Sums of squares for a spin-½ chain with XIZ, ZIX, YXY and ZZ terms

Each site n ∈ ℤ has a spin ½, with Pauli matrices Xₙ, Yₙ, Zₙ, and

H = Σₙ [−XₙZₙ₊₂ − ZₙXₙ₊₂ − YₙXₙ₊₁Yₙ₊₂ − 0.5 ZₙZₙ₊₁].

Bound the ground-state energy per site, e, by writing H as a constant plus squares.

Bounds are rounded outwards (lower ones down, upper ones up), but values after ≈ are rounded to the nearest. Gaps come from the printed numbers.

Term by term, e ≥ −3.5. Anticommuting terms do better, with a term shared among its translates where that helps: (−X₁Z₃ − 0.5Z₁Z₂ − Y₂X₃Y₄)² = 2.25 and (−0.5Z₁X₃ − 0.5Z₃X₅)² = 0.5, so e ≥ −1.5 − √0.5 ≥ −2.208.

A square A†A has a nonnegative mean, and a Pauli string's lies in [−1, 1]. Write ≃ for equality once summed over translates.
A = 6 − 3Z₂X₃ − Z₃Z₄ − 2Z₁X₃ − 3Z₃X₅ has A†A = 59 + 12Z₁Z₂ − 36Z₂X₃ − 12Z₃Z₄ + 6Z₄X₅ − 24Z₁X₃ − 36Z₃X₅ ≃ 59 − 30Z₁X₂ − 60Z₁X₃.
B = 12 − X₃ − Z₃ − 3Z₃Z₄ − 2Y₁Y₃ − 6X₃Z₅ − 4Z₃X₅ − 6Y₁X₂Y₃ has B†B = 247 + 24X₂ − 24X₃ − 24Z₃ + 6Z₄ + 8X₅ + 12Z₅ − 72Z₃Z₄ + 24Z₄X₅ − 48Y₁Y₃ − 144X₃Z₅ + 48Y₃Y₅ − 96Z₃X₅ − 144Y₁X₂Y₃ ≃ 247 + 8X₁ − 6Z₁ + 24Z₁X₂ − 72Z₁Z₂ − 144X₁Z₃ − 96Z₁X₃ − 144Y₁X₂Y₃.
The summand of H is then ≃ (1/180) A†A + (1/144) B†B − 1471/720 − (1/18) X₁ + (1/24) Z₁, so e ≥ −1471/720 − 1/18 − 1/24 = −1541/720 ≈ −2.1403.

Matrix-product states of bond dimension χ give e ≤ −1.505 (χ = 2), −1.712 (χ = 4) and −1.723 (χ = 8 to 32). From its unrounded means, the best has ⟨A†A⟩ = 15.8 and ⟨B†B⟩ = 34.1. With their weights these contribute 0.088 + 0.237 = 0.325 to its excess of about 0.417 over −1541/720, and the leftover strings the rest. The best product state found has −1.281, which puts the correlation energy at about 0.442. Gaps to −1.723 below are fractions of that.

A semidefinite program finds the best squares built from all strings, of limited length, in a window of sites, with leftover terms of H bounded by their size:

most factors | most sites spanned | window | strings | e ≥ | gap | time
1 | 1 | 4 | 13 | −3.272 | 350% | 0.01 s
1 | 1 | 12 | 37 | −3.272 | 350% | 0.02 s
2 | 2 | 4 | 40 | −2.275 | 125% | 0.03 s
2 | 2 | 10 | 112 | −2.264 | 122% | 0.3 s
2 | 3 | 6 | 100 | −1.858 | 31% | 0.2 s
3 | 3 | 4 | 112 | −2.265 | 123% | 0.1 s
3 | 3 | 6 | 208 | −1.791 | 15% | 2 s
2 | 3 | 10 | 184 | −1.819 | 22% | 2 s

So −1.791 ≤ e ≤ −1.723. The lower bound comes from the row (3, 3, 6), by a separate certificate that is not printed. The row (2, 3, 6) falls from −1.858 to −1.927 when the squares may not use Yₙ anywhere, −1.914 without ZₙZₙ₊₂, −1.910 without XₙXₙ₊₂, −1.886 without Zₙ, −1.880 without Xₙ, −1.878 without XₙYₙ₊₁, −1.878 without YₙXₙ₊₁ and −1.872 without XₙXₙ₊₁. Other strings, which it uses no more than these, were not tested.

uncertified mean | best row's optimum | trial state
XₙZₙ₊₂ | 0.602 | 0.576
ZₙXₙ₊₂ | 0.602 | 0.576
YₙXₙ₊₁Yₙ₊₂ | 0.437 | 0.381
ZₙZₙ₊₁ | 0.298 | 0.380
Xₙ | 0.420 | 0.508
Zₙ | 0.440 | 0.550
ZₙXₙ₊₁ | 0.217 | 0.288